Raising a lower bound one three-body moment at a time: 4 electrons in 5 orbitals of TiClH₃ with its Ti–H5 bond stretched to 2.25 Å

TiClH₃, tetrahedral at the metal, with its Ti–H5 bond stretched from 1.73 to 2.25 Å. Bond lengths in Å: Ti–H4 1.73. We keep 4 electrons in 5 localized RHF/def2-SVP orbitals, and freeze the other 38. Filled in the mean field: 1 = σ(Ti–H4), 2 = σ(Ti–H5). Empty: 3 = σ*(Ti–H5), 4 = d(Ti), 5 = σ*(Ti–H4).

Let a_p and b_p remove an up and a down electron from orbital p, and E_pq = a_p†a_q + b_p†b_q. Then H = Σ h_pq E_pq + ½ Σ (pq|rs) (E_pq E_rs − δ_qr E_ps) is defined by these rounded integrals, with h_pq = h_qp and (pq|rs) = (qp|rs) = (rs|pq). Any others are set to zero. That can drop small repulsion integrals, apart from their mean field, which we add to h. With that and the rounding, this H is only a model of the active space. Energies are in millihartree.
h11 = −1467, h22 = −1290, h33 = −1084, h44 = −1302, h55 = −1093, h12 = 2, h13 = 40, h15 = −5, h23 = −39, h25 = 39, h34 = −3, h35 = 134, h45 = −4
(11|11) = 528, (11|22) = 218, (11|33) = 285, (11|44) = 374, (11|55) = 423, (22|22) = 460, (22|33) = 364, (22|44) = 304, (22|55) = 260, (33|33) = 393, (33|44) = 414, (33|55) = 337, (44|44) = 627, (44|55) = 457, (55|55) = 448
(13|13) = 9, (14|14) = 10, (15|15) = 123, (23|23) = 108, (24|24) = 6, (25|25) = 7, (34|34) = 13, (35|35) = 24, (45|45) = 13
(11|12) = −7, (11|13) = −19, (11|15) = −80, (11|23) = 59, (11|25) = −16, (11|34) = 5, (11|35) = −29, (22|13) = −13, (22|15) = 42, (22|23) = −78, (22|25) = −13, (22|35) = −7, (33|12) = −10, (33|13) = −23, (33|15) = 66, (33|23) = 6, (33|25) = −25, (33|35) = −38, (44|12) = −17, (44|13) = −36, (44|15) = 112, (44|23) = 108, (44|24) = 11, (44|25) = −28, (44|35) = −70, (55|12) = −13, (55|13) = −32, (55|15) = 15, (55|23) = 75, (55|24) = 7, (55|25) = −20, (55|35) = −48
(12|15) = −6, (12|23) = −5, (12|35) = 6, (13|15) = −11, (13|23) = −10, (13|25) = 5, (13|35) = 12, (14|45) = 8, (15|23) = 26, (15|25) = −8, (15|35) = −28, (23|24) = 6, (23|35) = −30, (24|34) = 7, (25|35) = 10, (34|45) = −5

E₀ is the lowest energy of this finite-basis H for N↑ = 2 up and N↓ = 2 down electrons. Write u_p = a_p†a_p and d_p = b_p†b_p for the occupations. ⟨H⟩ is linear in the moments, the expectation values of normal-ordered products, which make up the reduced density matrices (RDMs). As H is real, we can take the state to be real, so that a product and its adjoint have the same moment. We also average every state over exchanging up and down, so that ⟨d1⟩ = ⟨u1⟩ and so on. Minimizing ⟨H⟩ over all values of the moments that meet a chosen set of necessary conditions is a semidefinite program, and gives a lower bound (the variational 2-RDM method, or bootstrap).

The N-representability conditions that we impose are:
- Sum rules: ⟨(N↑ − 2)X⟩ = ⟨(N↓ − 2)X⟩ = 0, where X is 1, a_p†a_q or b_p†b_q.
- Products of occupations have the moments of some probability distribution over determinants. Any other moment has the box bounds ±0.5.
- The square O†O has ⟨O†O⟩ ≥ 0 for every real combination O of the operators in a chosen basis, so that their moment matrix ⟨A†B⟩ is positive semidefinite. It has a block for each way of changing N↑ and N↓, up to exchanging them: a†a (with b†b and 1), a†b, aa, ba, a†a†, a†b†, a and a†. Complete blocks give the P (pair), Q (hole pair) and G (particle–hole) conditions.

This H is small enough to diagonalize, so we do that first. To make a trial state, we take the main kets of the exact lowest state, and optimize and round their amplitudes. This trial state, which we don't normalize, gives an upper bound. In its kets, pq creates the singlet pair a_p†b_q† + a_q†b_p†, and pp creates a_p†b_p†.
ψ = 500|11 22⟩ − 97|11 33⟩ − 80|22 55⟩ + 26|11 23⟩ − 21|11 25⟩ + 19|15 22⟩ − 16|12 33⟩ + 16|22 35⟩ + 15|12 35⟩ − 15|13 22⟩ + 14|33 55⟩ + 13|11 35⟩ − 12|12 55⟩ − 6|22 33⟩ − 5|22 44⟩ − 4|11 34⟩ − 4|11 55⟩ + 4|13 55⟩ − 4|15 23⟩ + 3|25 33⟩
Its energy is U ≈ −3699.306, and its correlation energy, counted from its first ket, is 45. The orbitals hold 1.94, 1.91, 0.09, 0.00 and 0.06 electrons. By the gap we mean U minus the lower bound, and by a gain or loss a rise or fall of the lower bound.

Let T be a product that moves one or two electrons, and let Π project on a pattern of occupations of some spin orbitals that T leaves alone, its spectators. The Cauchy–Schwarz inequality gives |⟨ΠT⟩| ≤ √(⟨ΠT†T⟩⟨ΠTT†⟩), which is the condition from a 2×2 moment matrix. For T = a1†a2, say, T†T = u2(1 − u1) and TT† = u1(1 − u2). So the right side has the probabilities of the determinants that ΠT acts on and leads to, and our distribution gives both. With one spectator for a T that moves two electrons, or two for a T that moves one, the left sides for all the patterns share a single new three-body moment z: the average of T times the spectators' occupations. Each confines z to an interval, and if the intervals don't meet, the minimizer is ruled out.

We start with these operators in the basis:
Complete blocks: a†a, a†b
The bound is then −3706.88.

At each step we add one three-body moment with its inequalities. A candidate's conflict is the highest lower end of its intervals minus the lowest upper end, which is never positive in a true state. We work it out for every new moment whose patterns can all occur. Where it is positive, we shortlist the moments with the largest conflicts, the best by a cheap score that uses ψ, and a few at random. We try each candidate by solving again, and keep the best. Those that we show or work through are picked afterwards: the winner, and a random sample of the others. Choices are made before rounding, and ties or very near ties are broken arbitrarily. Gains, losses and computed bounds follow from the rounded gaps, so a very small gain or loss shows as zero. Moments, matrix entries, weights and other diagnostics are each rounded from unrounded values, so they can disagree in the last digits, or show as zero when small. Numbers are computed in floating point unless they are called proved. Proved bounds are rounded outwards, and the windows between them come from the printed numbers, as do percentages. By the minimizer we mean the optimal moments, taken near their analytic centre if they aren't unique.

Step 1. The gap is 7.57. We try 15 candidates, and show 10.
The minimizer's likeliest determinants, leaving out mirror images, have these probabilities (and in ψ): u1u2d1d2 0.85 (0.92), u1u3d1d3 0.024 (0.035), u2u5d2d5 0.0090 (0.023), u1u2d1d3 0.0083 (0.0025), u1u4d2d3 0.0061 (0.0000), u1u5d2d5 0.0060 (0.0005), u1u5d2d3 0.0048 (0.0008).
(a) Take T = a1†b1†b4a4 and z = ⟨u5T⟩. The minimizer has ⟨T⟩ = −0.088 (−0.01 in ψ; coefficient 20 in ⟨H⟩, counting every term with this moment).
For u5 = 1, |z| ≤ √(0 × 0) = 0.000.
For u5 = 0, |⟨T⟩ − z| ≤ √(0 × 0.89) = 0.000, so −0.088 ≤ z ≤ −0.088.
The conflict is 0.088, and adding z gains 0.79.
(b) Take T = a4†b5†b4a5 and z = ⟨u1T⟩. The minimizer has ⟨T⟩ = −0.0099 (0.000 in ψ; coefficient 26 in ⟨H⟩).
For u1 = 1, |z| ≤ √(0.0042 × 0.00304) = 0.0036.
For u1 = 0, |⟨T⟩ − z| ≤ √(0.00304 × 0.0042) = 0.0036, so −0.0135 ≤ z ≤ −0.0063.
The conflict is 0.0027, and adding z gains 0.01.
Other candidates:
T | spectators | conflict | gain
a1†a4 | u3, d2 | 0.0010 | 0.00
a2†a5 | u1, d1 | 0.049 | 0.25
a1†b1†b3a3 | u5 | 0.090 | 0.54
a1†b1†b4a4 | u3 | 0.088 | 0.64
a1†b1†b5a5 | u2 | 0.045 | 0.82
a1†b2†b4a4 | d1 | 0.015 | 0.02
a2†b2†b5a5 | u1 | 0.090 | 0.61
a2†b2†b5a5 | u3 | 0.090 | 0.58
We keep T = a1†b1†b5a5 with spectator u2.

Step 2. The gap is 6.75. We try 14 candidates, and show 8.
(a) Take T = a1†b1†b3a3 and z = ⟨u5T⟩. The minimizer has ⟨T⟩ = −0.087 (−0.01 in ψ; coefficient 18 in ⟨H⟩).
For u5 = 1, |z| ≤ √(0 × 0.0017) = 0.000.
For u5 = 0, |⟨T⟩ − z| ≤ √(0 × 0.88) = 0.000, so −0.087 ≤ z ≤ −0.087.
The conflict is 0.087, and adding z gains 0.55.
(b) Take T = a1†b1†b4a4 and z = ⟨u2T⟩. The minimizer has ⟨T⟩ = −0.089 (−0.01 in ψ; coefficient 20 in ⟨H⟩).
For u2 = 1, |z| ≤ √(0 × 0.87) = 0.000.
For u2 = 0, |⟨T⟩ − z| ≤ √(0 × 0.031) = 0.000, so −0.089 ≤ z ≤ −0.089.
The conflict is 0.089, and adding z gains 0.93.
Other candidates:
T | spectators | conflict | gain
a1†a3 | d1, d2 | 0.037 | 0.11
a1†a3 | d2, d4 | 0.028 | 0.02
a1†b1†b3a3 | u2 | 0.087 | 0.65
a1†b1†b3a3 | u4 | 0.087 | 0.26
a1†b1†b4a4 | u3 | 0.089 | 0.81
a1†b1†b4a4 | u5 | 0.089 | 0.87
We keep T = a1†b1†b4a4 with spectator u2.

Step 3. The gap is 5.82. We try 15 candidates, and show 7.
The off-diagonal moments that lower the minimizer's energy most, relative to ψ, are ⟨a3†a5⟩ = −0.026 (−0.016 in ψ; coefficient 536 in ⟨H⟩), ⟨a1†b1†b5a5⟩ = −0.161 (−0.152 in ψ; coefficient 246 in ⟨H⟩), ⟨d1a2†a3⟩ = 0.029 (0.037 in ψ; coefficient 236 in ⟨H⟩) and ⟨d4a2†a3⟩ = −0.004 (0.000 in ψ; coefficient 432 in ⟨H⟩).
(a) Take T = a2†a5 and z = ⟨u4d1T⟩. The minimizer has ⟨T⟩ = −0.0344 (−0.0356 in ψ; coefficient 156 in ⟨H⟩), ⟨d1T⟩ = −0.0366 (−0.0374 in ψ; coefficient −64 in ⟨H⟩) and ⟨u4T⟩ = 0.0041 (0.000 in ψ; coefficient −112 in ⟨H⟩).
For u4 = 1 and d1 = 1, |z| ≤ √(0 × 0.0045) = 0.0000.
For u4 = 1 and d1 = 0, |⟨u4T⟩ − z| ≤ √(0.00015 × 0.0012) = 0.0004, so 0.0037 ≤ z ≤ 0.0045.
For u4 = 0 and d1 = 1, |⟨d1T⟩ − z| ≤ √(0.007064 × 0.899) = 0.0797, so −0.1163 ≤ z ≤ 0.0431.
For u4 = 0 and d1 = 0, |⟨T⟩ − ⟨d1T⟩ − ⟨u4T⟩ + z| ≤ √(0.0064 × 0) = 0.0000, so 0.0019 ≤ z ≤ 0.0019.
The conflict is 0.0037, and adding z gains 0.06.
(b) Take T = a1†b1†b3a3 and z = ⟨u2T⟩. The minimizer has ⟨T⟩ = −0.094 (−0.01 in ψ; coefficient 18 in ⟨H⟩).
For u2 = 1, |z| ≤ √(0 × 0.88) = 0.000.
For u2 = 0, |⟨T⟩ − z| ≤ √(0.00067 × 0.0093) = 0.002, so −0.096 ≤ z ≤ −0.092.
The conflict is 0.092, and adding z gains 0.73.
Other candidates:
T | spectators | conflict | gain
a1†a3 | d1, d2 | 0.037 | 0.09
a1†a5 | d1, d3 | 0.0014 | 0.00
a1†b1†b3a3 | u4 | 0.070 | 0.31
a2†b2†b3a3 | u1 | 0.024 | 0.38
a2†b2†b3a3 | u5 | 0.024 | 0.35
We keep T = a1†b1†b3a3 with spectator u2.

Step 4. The gap is 5.09. We try 15 candidates, and show 7.
The minimizer's likeliest determinants, leaving out mirror images, have these probabilities (and in ψ): u1u2d1d2 0.87 (0.92), u2u5d2d5 0.026 (0.023), u1u3d1d3 0.026 (0.035), u1u2d1d3 0.0071 (0.0025), u1u2d1d4 0.0066 (0.0000), u1u4d2d3 0.0039 (0.0000), u1u3d3d5 0.0032 (0.0000).
(a) Take T = a2†b2†b4a4 and z = ⟨u3T⟩. The minimizer has ⟨T⟩ = −0.048 (0.00 in ψ; coefficient 12 in ⟨H⟩).
For u3 = 1, |z| ≤ √(0 × 0.00058) = 0.000.
For u3 = 0, |⟨T⟩ − z| ≤ √(0.00016 × 0.90) = 0.012, so −0.060 ≤ z ≤ −0.036.
The conflict is 0.036, and adding z gains 0.12.
(b) Take T = a3†b4†b3a4 and z = ⟨u5T⟩. The minimizer has ⟨T⟩ = −0.00771 (0.000 in ψ; coefficient 26 in ⟨H⟩).
For u5 = 1, |z| ≤ √(0 × 0) = 0.00000.
For u5 = 0, |⟨T⟩ − z| ≤ √(0.00657 × 0.00657) = 0.00657, so −0.01428 ≤ z ≤ −0.00114.
The conflict is 0.00114, and adding z gains 0.02.
Other candidates:
T | spectators | conflict | gain
a1†a3 | d2, d3 | 0.032 | 0.01
a1†a5†a4a3 | d5 | 0.0022 | 0.01
a1†b1†b5a3 | d3 | 0.025 | 0.02
a2†b2†b4a4 | u1 | 0.046 | 0.18
a2†b2†b5a5 | u1 | 0.060 | 0.28
We keep T = a2†b2†b5a5 with spectator u1.

Step 5. The gap is 4.81. We try 15 candidates, and show 7.
(a) Take T = a2†b2†b4a4 and z = ⟨u3T⟩. The minimizer has ⟨T⟩ = −0.049 (0.00 in ψ; coefficient 12 in ⟨H⟩).
For u3 = 1, |z| ≤ √(0 × 0.00013) = 0.000.
For u3 = 0, |⟨T⟩ − z| ≤ √(0.000066 × 0.90) = 0.008, so −0.057 ≤ z ≤ −0.041.
The conflict is 0.041, and adding z gains 0.12.
(b) Take T = a3†b5†b4a4 and z = ⟨u2T⟩. The minimizer has ⟨T⟩ = 0.00373 (0.000 in ψ; coefficient −20 in ⟨H⟩).
For u2 = 1, |z| ≤ √(0.000970 × 0.00346) = 0.00183.
For u2 = 0, |⟨T⟩ − z| ≤ √(0.000101 × 0.00446) = 0.00067, so 0.00306 ≤ z ≤ 0.00440.
The conflict is 0.00123, and adding z gains 0.00.
Other candidates:
T | spectators | conflict | gain
a1†a3 | u5, d2 | 0.018 | 0.01
a2†a4 | d1, d2 | 0.00067 | 0.00
a3†a5 | u2, d2 | 0.0091 | 0.36
a1†b1†b5a3 | d3 | 0.025 | 0.01
a2†b2†b3a3 | u1 | 0.010 | 0.10
We keep T = a3†a5 with spectators u2 and d2.

Step 6. The gap is 4.45. We try 15 candidates, and show 11.
(a) Take T = a1†a3 and z = ⟨d2d3T⟩. The minimizer has ⟨T⟩ = −0.0284 (−0.024 in ψ; coefficient 160 in ⟨H⟩), ⟨d2T⟩ = −0.0331 (−0.027 in ψ; coefficient −52 in ⟨H⟩) and ⟨d3T⟩ = 0.0063 (0.002 in ψ; coefficient −92 in ⟨H⟩).
For d2 = 1 and d3 = 1, |z| ≤ √(0.00145 × 0.0065) = 0.0031.
For d2 = 1 and d3 = 0, |⟨d2T⟩ − z| ≤ √(0.000716 × 0.888) = 0.0252, so −0.0583 ≤ z ≤ −0.0079.
For d2 = 0 and d3 = 1, |⟨d3T⟩ − z| ≤ √(0.00394 × 0.0069) = 0.0052, so 0.0011 ≤ z ≤ 0.0115.
For d2 = 0 and d3 = 0, |⟨T⟩ − ⟨d2T⟩ − ⟨d3T⟩ + z| ≤ √(0.0062 × 0.00525) = 0.0057, so −0.0041 ≤ z ≤ 0.0073.
The conflict is 0.0090, and adding z gains 0.01.
(b) Take T = a1†b5†b2a2 and z = ⟨u5T⟩. The minimizer has ⟨T⟩ = 0.0072 (0.001 in ψ; coefficient 0 in ⟨H⟩).
For u5 = 1, |z| ≤ √(0 × 0.00064) = 0.0000.
For u5 = 0, |⟨T⟩ − z| ≤ √(0.0030 × 0.00148) = 0.0021, so 0.0051 ≤ z ≤ 0.0093.
The conflict is 0.0051, and adding z gains 0.06.
Other candidates:
T | spectators | conflict | gain
a2†a5 | u1, d1 | 0.021 | 0.03
a3†a5 | u1, d1 | 0.0056 | 0.06
a1†b1†b5a3 | u5 | 0.027 | 0.10
a1†b1†b5a3 | d2 | 0.023 | 0.01
a2†b2†b4a4 | u1 | 0.049 | 0.21
a2†b2†b4a4 | u5 | 0.049 | 0.18
a3†b3†b4a4 | u1 | 0.014 | 0.24
a3†b4†b3a4 | u1 | 0.0015 | 0.02
a3†b4†b3a4 | u2 | 0.0015 | 0.02
We keep T = a3†b3†b4a4 with spectator u1.

Step 7. The gap is 4.21. We try 15 candidates, and show 9.
The minimizer's likeliest determinants, leaving out mirror images, have these probabilities (and in ψ): u1u2d1d2 0.89 (0.92), u1u3d1d3 0.030 (0.035), u2u5d2d5 0.026 (0.023), u1u2d1d3 0.0067 (0.0025), u1u4d2d3 0.0030 (0.0000), u1u5d2d3 0.0027 (0.0008), u1u4d2d5 0.0022 (0.0000).
Take T = a2†b2†b4a4 and z = ⟨u1T⟩. The minimizer has ⟨T⟩ = −0.048 (0.00 in ψ; coefficient 12 in ⟨H⟩).
For u1 = 1, |z| ≤ √(0 × 0.89) = 0.000.
For u1 = 0, |⟨T⟩ − z| ≤ √(0 × 0.028) = 0.000, so −0.048 ≤ z ≤ −0.048.
The conflict is 0.048, and adding z gains 0.12.
Other candidates:
T | spectators | conflict | gain
a1†a3 | d1, d2 | 0.010 | 0.01
a1†a5 | u4, d3 | 0.00084 | 0.01
a1†a2†a4a3 | d4 | 0.0033 | 0.01
a3†a5 | u1, d1 | 0.0046 | 0.05
a2†a5†a4a3 | d3 | 0.00072 | 0.01
a1†b1†b5a3 | d2 | 0.023 | 0.01
a2†b2†b3a3 | u1 | 0.0074 | 0.07
a2†b2†b4a4 | u3 | 0.048 | 0.12
We keep T = a2†b2†b4a4 with spectator u1.

Step 8. The gap is 4.09. We try 15 candidates, and show 6.
(a) Take T = a1†a3 and z = ⟨d1d2T⟩. The minimizer has ⟨T⟩ = −0.0292 (−0.024 in ψ; coefficient 160 in ⟨H⟩), ⟨d1T⟩ = −0.0344 (−0.025 in ψ; coefficient −76 in ⟨H⟩) and ⟨d2T⟩ = −0.0334 (−0.027 in ψ; coefficient −52 in ⟨H⟩).
For d1 = 1 and d2 = 1, |z| ≤ √(0.000445 × 0.890) = 0.0199.
For d1 = 1 and d2 = 0, |⟨d1T⟩ − z| ≤ √(0.0086 × 0.0087) = 0.0086, so −0.0430 ≤ z ≤ −0.0258.
For d1 = 0 and d2 = 1, |⟨d2T⟩ − z| ≤ √(0.00158 × 0.0090) = 0.0038, so −0.0372 ≤ z ≤ −0.0296.
For d1 = 0 and d2 = 0, |⟨T⟩ − ⟨d1T⟩ − ⟨d2T⟩ + z| ≤ √(0.00114 × 0.0018) = 0.0014, so −0.0400 ≤ z ≤ −0.0372.
The conflict is 0.0173, and adding z gains 0.02.
(b) Take T = a1†b1†b5a3 and z = ⟨u5T⟩. The minimizer has ⟨T⟩ = 0.026 (0.0284 in ψ; coefficient −44 in ⟨H⟩).
For u5 = 1, |z| ≤ √(0.0011 × 0.00019) = 0.000.
For u5 = 0, |⟨T⟩ − z| ≤ √(0 × 0.90) = 0.000, so 0.026 ≤ z ≤ 0.026.
The conflict is 0.026, and adding z gains 0.10.
Other candidates:
T | spectators | conflict | gain
a2†a3 | u4, d2 | 0.0025 | 0.06
a1†b1†b5a3 | d2 | 0.023 | 0.02
a2†b2†b3a3 | u5 | 0.0068 | 0.06
a2†b2†b4a3 | d3 | 0.013 | 0.02
We keep T = a1†b1†b5a3 with spectator u5.

Step 9. The gap is 3.99. We try 15 candidates, and show 9.
(a) Take T = a2†a3 and z = ⟨d4d5T⟩. The minimizer has ⟨T⟩ = 0.02901 (0.035 in ψ; coefficient −156 in ⟨H⟩), ⟨d4T⟩ = −0.00271 (0.0000 in ψ; coefficient 432 in ⟨H⟩) and ⟨d5T⟩ = −0.00563 (−0.0025 in ψ; coefficient 300 in ⟨H⟩).
For d4 = 1 and d5 = 1, |z| ≤ √(0.000000000008 × 0.0021) = 0.00000.
For d4 = 1 and d5 = 0, |⟨d4T⟩ − z| ≤ √(0.001200 × 0.00263) = 0.00178, so −0.00449 ≤ z ≤ −0.00093.
For d4 = 0 and d5 = 1, |⟨d5T⟩ − z| ≤ √(0.004740 × 0.02655) = 0.01122, so −0.01685 ≤ z ≤ 0.00559.
For d4 = 0 and d5 = 0, |⟨T⟩ − ⟨d4T⟩ − ⟨d5T⟩ + z| ≤ √(0.04145 × 0.9006) = 0.19321, so −0.23056 ≤ z ≤ 0.15586.
The conflict is 0.00093, and adding z gains 0.00.
(b) Take T = a2†b3†b4a4 and z = ⟨d5T⟩. The minimizer has ⟨T⟩ = −0.0100 (0.000 in ψ; coefficient 28 in ⟨H⟩).
For d5 = 1, |z| ≤ √(0.000043 × 0.00050) = 0.0001.
For d5 = 0, |⟨T⟩ − z| ≤ √(0.00103 × 0.0115) = 0.0034, so −0.0134 ≤ z ≤ −0.0066.
The conflict is 0.0065, and adding z gains 0.12.
Other candidates:
T | spectators | conflict | gain
a1†b1†b5a3 | d3 | 0.019 | 0.01
a2†b2†b3a3 | u5 | 0.0056 | 0.04
a2†b2†b4a3 | u4 | 0.013 | 0.00
a2†b2†b4a3 | u5 | 0.013 | 0.00
a2†b2†b4a3 | d3 | 0.013 | 0.01
a2†b2†b4a3 | d5 | 0.013 | 0.00
a3†b3†b4a4 | u2 | 0.00023 | 0.00
We keep T = a2†b3†b4a4 with spectator d5.

Step 10. The gap is 3.87. We try 15 candidates, and show 7.
The minimizer's likeliest determinants, leaving out mirror images, have these probabilities (and in ψ): u1u2d1d2 0.89 (0.92), u1u3d1d3 0.032 (0.035), u2u5d2d5 0.025 (0.023), u1u2d1d3 0.0066 (0.0025), u1u4d2d3 0.0033 (0.0000), u1u3d2d5 0.0031 (0.0013), u1u5d2d3 0.0021 (0.0008).
(a) Take T = a2†b2†b3a3 and z = ⟨u5T⟩. The minimizer has ⟨T⟩ = −0.1857 (−0.182 in ψ; coefficient 216 in ⟨H⟩).
For u5 = 1, |z| ≤ √(0.00223 × 0.0248) = 0.0074.
For u5 = 0, |⟨T⟩ − z| ≤ √(0.03330 × 0.8926) = 0.1724, so −0.3581 ≤ z ≤ −0.0133.
The conflict is 0.0059, and adding z gains 0.05.
(b) Take T = a2†b2†b4a3 and z = ⟨d1T⟩. The minimizer has ⟨T⟩ = −0.0142 (−0.007 in ψ; coefficient 24 in ⟨H⟩).
For d1 = 1, |z| ≤ √(0 × 0.89) = 0.0000.
For d1 = 0, |⟨T⟩ − z| ≤ √(0 × 0.026) = 0.0000, so −0.0142 ≤ z ≤ −0.0142.
The conflict is 0.0142, and adding z gains 0.02.
Other candidates:
T | spectators | conflict | gain
a1†b1†b5a3 | d3 | 0.019 | 0.01
a2†b2†b3a3 | u4 | 0.0052 | 0.04
a2†b2†b4a3 | d5 | 0.014 | 0.01
a2†b3†b4a3 | u1 | 0.00083 | 0.00
a2†b4†b3a4 | d2 | 0.0016 | 0.01
We keep T = a2†b2†b3a3 with spectator u5.

Step 11. The gap is 3.82. We try 17 candidates, and show 7.
Off the diagonal, the energy is lowered most by ⟨a3†a5⟩ = −0.023 (−0.016 in ψ; coefficient 536 in ⟨H⟩), ⟨a1†b1†b5a5⟩ = −0.159 (−0.152 in ψ; coefficient 246 in ⟨H⟩), ⟨d4a2†a3⟩ = −0.0023 (0.0000 in ψ; coefficient 432 in ⟨H⟩) and ⟨a2†b2†b3a3⟩ = −0.186 (−0.182 in ψ; coefficient 216 in ⟨H⟩).
(a) Take T = a3†a5 and z = ⟨u1d2T⟩. The minimizer has ⟨T⟩ = −0.0234 (−0.016 in ψ; coefficient 536 in ⟨H⟩), ⟨u1T⟩ = −0.0137 (−0.009 in ψ; coefficient −72 in ⟨H⟩) and ⟨d2T⟩ = −0.0146 (−0.010 in ψ; coefficient −28 in ⟨H⟩).
For u1 = 1 and d2 = 1, |z| ≤ √(0.00424 × 0.0087) = 0.0061.
For u1 = 1 and d2 = 0, |⟨u1T⟩ − z| ≤ √(0.00060 × 0.0358) = 0.0046, so −0.0183 ≤ z ≤ −0.0091.
For u1 = 0 and d2 = 1, |⟨d2T⟩ − z| ≤ √(0.0269 × 0.00220) = 0.0077, so −0.0223 ≤ z ≤ −0.0069.
For u1 = 0 and d2 = 0, |⟨T⟩ − ⟨u1T⟩ − ⟨d2T⟩ + z| ≤ √(0.00409 × 0.0049) = 0.0045, so −0.0094 ≤ z ≤ −0.0004.
The conflict is 0.0030, and adding z gains 0.12.
(b) Take T = a2†b2†b4a3 and z = ⟨u4T⟩. The minimizer has ⟨T⟩ = −0.0147 (−0.007 in ψ; coefficient 24 in ⟨H⟩).
For u4 = 1, |z| ≤ √(0 × 0) = 0.0000.
For u4 = 0, |⟨T⟩ − z| ≤ √(0 × 0.92) = 0.0000, so −0.0147 ≤ z ≤ −0.0147.
The conflict is 0.0147, and adding z gains 0.00.
Other candidates:
T | spectators | conflict | gain
a1†b2†b5a5 | u2 | 0.016 | 0.00
a1†b2†b5a5 | d3 | 0.011 | 0.00
a2†b2†b4a3 | u1 | 0.015 | 0.00
a2†b2†b4a3 | u5 | 0.015 | 0.00
a2†b2†b4a3 | d3 | 0.015 | 0.02
We keep T = a3†a5 with spectators u1 and d2.

Step 12. The gap is 3.70. We try 17 candidates, and show 8.
(a) Take T = a2†b2†b4a3 and z = ⟨u5T⟩. The minimizer has ⟨T⟩ = −0.0157 (−0.007 in ψ; coefficient 24 in ⟨H⟩).
For u5 = 1, |z| ≤ √(0 × 0.026) = 0.0000.
For u5 = 0, |⟨T⟩ − z| ≤ √(0 × 0.89) = 0.0000, so −0.0157 ≤ z ≤ −0.0157.
The conflict is 0.0157, and adding z gains 0.01.
(b) Take T = a2†b2†b4a3 and z = ⟨d1T⟩. The minimizer has ⟨T⟩ = −0.0157 (−0.007 in ψ; coefficient 24 in ⟨H⟩).
For d1 = 1, |z| ≤ √(0 × 0.89) = 0.0000.
For d1 = 0, |⟨T⟩ − z| ≤ √(0 × 0.027) = 0.0000, so −0.0157 ≤ z ≤ −0.0157.
The conflict is 0.0157, and adding z gains 0.03.
Other candidates:
T | spectators | conflict | gain
a1†b1†b5a3 | d3 | 0.021 | 0.03
a1†b2†b5a5 | u2 | 0.015 | 0.01
a1†b2†b5a5 | d3 | 0.0091 | 0.01
a2†b2†b4a3 | u1 | 0.016 | 0.01
a2†b5†b4a3 | u1 | 0.00026 | 0.00
a2†b5†b4a3 | u4 | 0.00026 | 0.00
We keep T = a2†b2†b4a3 with spectator d1.

Step 13. The gap is 3.67. We try 15 candidates, and show 8.
Off the diagonal, the energy is lowered most by ⟨a3†a5⟩ = −0.023 (−0.016 in ψ; coefficient 536 in ⟨H⟩), ⟨a1†b1†b5a5⟩ = −0.159 (−0.152 in ψ; coefficient 246 in ⟨H⟩), ⟨d4a2†a3⟩ = −0.0023 (0.0000 in ψ; coefficient 432 in ⟨H⟩) and ⟨d5a2†a3⟩ = −0.0055 (−0.0025 in ψ; coefficient 300 in ⟨H⟩).
The minimizer's likeliest determinants, leaving out mirror images, have these probabilities (and in ψ): u1u2d1d2 0.89 (0.92), u1u3d1d3 0.034 (0.035), u2u5d2d5 0.025 (0.023), u1u2d1d3 0.0052 (0.0025), u1u3d2d5 0.0028 (0.0013), u1u5d2d3 0.0023 (0.0008), u1u4d2d3 0.0018 (0.0000).
(a) Take T = a1†b1†b4a3 and z = ⟨u5T⟩. The minimizer has ⟨T⟩ = −0.0082 (0.000 in ψ; coefficient 0 in ⟨H⟩).
For u5 = 1, |z| ≤ √(0 × 0.0020) = 0.0000.
For u5 = 0, |⟨T⟩ − z| ≤ √(0 × 0.90) = 0.0000, so −0.0082 ≤ z ≤ −0.0082.
The conflict is 0.0082, and adding z gains 0.01.
(b) Take T = a1†b2†b5a5 and z = ⟨u2T⟩. The minimizer has ⟨T⟩ = 0.0185 (0.0208 in ψ; coefficient −32 in ⟨H⟩).
For u2 = 1, |z| ≤ √(0 × 0.90) = 0.0000.
For u2 = 0, |⟨T⟩ − z| ≤ √(0.00151 × 0.0078) = 0.0034, so 0.0151 ≤ z ≤ 0.0219.
The conflict is 0.0151, and adding z gains 0.01.
Other candidates:
T | spectators | conflict | gain
a2†a5 | u3, d2 | 0.0031 | 0.07
a1†a5†a4a3 | d1 | 0.00050 | 0.00
a1†b1†b5a3 | d3 | 0.021 | 0.03
a1†b2†b5a5 | d1 | 0.016 | 0.01
a1†b2†b5a5 | d3 | 0.012 | 0.01
a2†b2†b5a3 | d3 | 0.019 | 0.02
We keep T = a2†a5 with spectators u3 and d2.

Step 14. The gap is 3.60. We try 15 candidates, and show 8.
(a) Take T = a3†a5 and z = ⟨u4d1T⟩. The minimizer has ⟨T⟩ = −0.02215 (−0.016 in ψ; coefficient 536 in ⟨H⟩), ⟨d1T⟩ = −0.01375 (−0.010 in ψ; coefficient −116 in ⟨H⟩) and ⟨u4T⟩ = 0.00125 (0.0000 in ψ; coefficient −260 in ⟨H⟩).
For u4 = 1 and d1 = 1, |z| ≤ √(0.00075 × 0.000549) = 0.00064.
For u4 = 1 and d1 = 0, |⟨u4T⟩ − z| ≤ √(0.00022 × 0.000000000017) = 0.00000, so 0.00125 ≤ z ≤ 0.00125.
For u4 = 0 and d1 = 1, |⟨d1T⟩ − z| ≤ √(0.005879 × 0.04488) = 0.01624, so −0.02999 ≤ z ≤ 0.00249.
For u4 = 0 and d1 = 0, |⟨T⟩ − ⟨d1T⟩ − ⟨u4T⟩ + z| ≤ √(0.02891 × 0.004794) = 0.01177, so −0.00212 ≤ z ≤ 0.02142.
The conflict is 0.00061, and adding z gains 0.00.
(b) Take T = a2†b3†b5a3 and z = ⟨d2T⟩. The minimizer has ⟨T⟩ = 0.0052 (0.0026 in ψ; coefficient −120 in ⟨H⟩).
For d2 = 1, |z| ≤ √(0.0027 × 0.00154) = 0.0020.
For d2 = 0, |⟨T⟩ − z| ≤ √(0 × 0.0078) = 0.0000, so 0.0052 ≤ z ≤ 0.0052.
The conflict is 0.0032, and adding z gains 0.03.
Other candidates:
T | spectators | conflict | gain
a3†a5 | d3, d5 | 0.0023 | 0.02
a1†b2†b5a5 | u2 | 0.015 | 0.00
a1†b2†b5a5 | u3 | 0.0069 | 0.00
a1†b2†b5a5 | d3 | 0.0074 | 0.00
a2†b2†b5a3 | d1 | 0.019 | 0.01
a2†b3†b5a5 | u1 | 0.0032 | 0.03
We keep T = a2†b3†b5a3 with spectator d2.

Step 15. The gap is 3.57. We try 16 candidates, and show 8.
Off the diagonal, the energy is lowered most by ⟨a3†a5⟩ = −0.022 (−0.016 in ψ; coefficient 536 in ⟨H⟩), ⟨a1†b1†b5a5⟩ = −0.159 (−0.152 in ψ; coefficient 246 in ⟨H⟩), ⟨d4a2†a3⟩ = −0.0023 (0.0000 in ψ; coefficient 432 in ⟨H⟩) and ⟨a1†a3⟩ = −0.029 (−0.024 in ψ; coefficient 160 in ⟨H⟩).
(a) Take T = a1†b1†b4a3 and z = ⟨d2T⟩. The minimizer has ⟨T⟩ = −0.0081 (0.000 in ψ; coefficient 0 in ⟨H⟩).
For d2 = 1, |z| ≤ √(0 × 0.90) = 0.0000.
For d2 = 0, |⟨T⟩ − z| ≤ √(0 × 0.0054) = 0.0000, so −0.0081 ≤ z ≤ −0.0081.
The conflict is 0.0081, and adding z gains 0.00.
(b) Take T = a2†b3†b5a5 and z = ⟨u1T⟩. The minimizer has ⟨T⟩ = −0.0073 (−0.001 in ψ; coefficient 40 in ⟨H⟩).
For u1 = 1, |z| ≤ √(0.00058 × 0.0060) = 0.0019.
For u1 = 0, |⟨T⟩ − z| ≤ √(0.00053 × 0.00065) = 0.0006, so −0.0079 ≤ z ≤ −0.0067.
The conflict is 0.0048, and adding z gains 0.10.
Other candidates:
T | spectators | conflict | gain
a3†a5 | u4, d4 | 0.0018 | 0.02
a1†b1†b5a3 | d3 | 0.022 | 0.02
a1†b2†b3a3 | d1 | 0.014 | 0.01
a1†b2†b3a3 | d5 | 0.015 | 0.01
a2†b3†b5a5 | d2 | 0.0051 | 0.08
a1†b5†b3a3 | d1 | 0.0029 | 0.03
We keep T = a2†b3†b5a5 with spectator u1.

Step 16. The gap is 3.47. We try 15 candidates, and show 11.
The minimizer's likeliest determinants, leaving out mirror images, have these probabilities (and in ψ): u1u2d1d2 0.90 (0.92), u1u3d1d3 0.036 (0.035), u2u5d2d5 0.025 (0.023), u1u2d1d3 0.0037 (0.0025), u1u3d2d5 0.0028 (0.0013), u1u2d2d5 0.0021 (0.0013), u1u5d2d3 0.0021 (0.0008).
(a) Take T = a1†b1†b5a3 and z = ⟨d3T⟩. The minimizer has ⟨T⟩ = 0.025 (0.0284 in ψ; coefficient −44 in ⟨H⟩).
For d3 = 1, |z| ≤ √(0.0018 × 0.0037) = 0.003.
For d3 = 0, |⟨T⟩ − z| ≤ √(0 × 0.90) = 0.000, so 0.025 ≤ z ≤ 0.025.
The conflict is 0.022, and adding z gains 0.01.
(b) Take T = a2†b2†b5a3 and z = ⟨u1T⟩. The minimizer has ⟨T⟩ = 0.0210 (0.0228 in ψ; coefficient 0 in ⟨H⟩).
For u1 = 1, |z| ≤ √(0 × 0.90) = 0.0000.
For u1 = 0, |⟨T⟩ − z| ≤ √(0.00172 × 0.0028) = 0.0022, so 0.0188 ≤ z ≤ 0.0232.
The conflict is 0.0188, and adding z gains 0.00.
Other candidates:
T | spectators | conflict | gain
a2†a5 | d1, d2 | 0.0094 | 0.01
a2†a5 | d1, d5 | 0.0073 | 0.00
a3†a5 | u4, d4 | 0.0020 | 0.02
a3†a5 | d1, d4 | 0.0014 | 0.01
a1†b1†b5a3 | d2 | 0.022 | 0.01
a1†b2†b3a3 | d1 | 0.010 | 0.00
a1†b2†b5a5 | u3 | 0.0064 | 0.00
a1†b5†b3a3 | u5 | 0.0023 | 0.02
a1†b5†b4a4 | u2 | 0.0022 | 0.03
We keep T = a1†b5†b4a4 with spectator u2.

With 16 three-body moments, the bound is −3702.75 and the gap is 3.44. We stop here to keep the program small. This is what each of the earlier moments is now worth:
T | spectators | gain when added | loss if removed now
a1†b1†b5a5 | u2 | 0.82 | 0.56
a1†b1†b4a4 | u2 | 0.93 | 0.36
a1†b1†b3a3 | u2 | 0.73 | 0.29
a2†b2†b5a5 | u1 | 0.28 | 0.17
a3†a5 | u2, d2 | 0.36 | 0.06
a3†b3†b4a4 | u1 | 0.24 | 0.12
a2†b2†b4a4 | u1 | 0.12 | 0.21
a1†b1†b5a3 | u5 | 0.10 | 0.07
a2†b3†b4a4 | d5 | 0.12 | 0.14
a2†b2†b3a3 | u5 | 0.05 | 0.04
a3†a5 | u1, d2 | 0.12 | 0.12
a2†b2†b4a3 | d1 | 0.03 | 0.02
a2†a5 | u3, d2 | 0.07 | 0.04
a2†b3†b5a3 | d2 | 0.03 | 0.09
a2†b3†b5a5 | u1 | 0.10 | 0.09
For comparison, complete P, Q and G conditions with our distribution over determinants but none of these inequalities would leave a gap of 1.383. Adding the T1 and T2 conditions as well, ⟨O†O + OO†⟩ ≥ 0 for every cubic O, would leave 0.068.

The sum-of-squares certificate for the conditions that we chose, rounded to rational numbers and verified in exact arithmetic, proves E₀ ≥ −3702.76.

With the trial state, we have proved −3702.76 ≤ E₀ ≤ −3699.30, a window of 3.46, or 7.7% of ψ's correlation energy. Our earlier diagonalization gave E₀ ≈ −3699.37, so the lower bound is off by 3.39 and the upper by 0.07.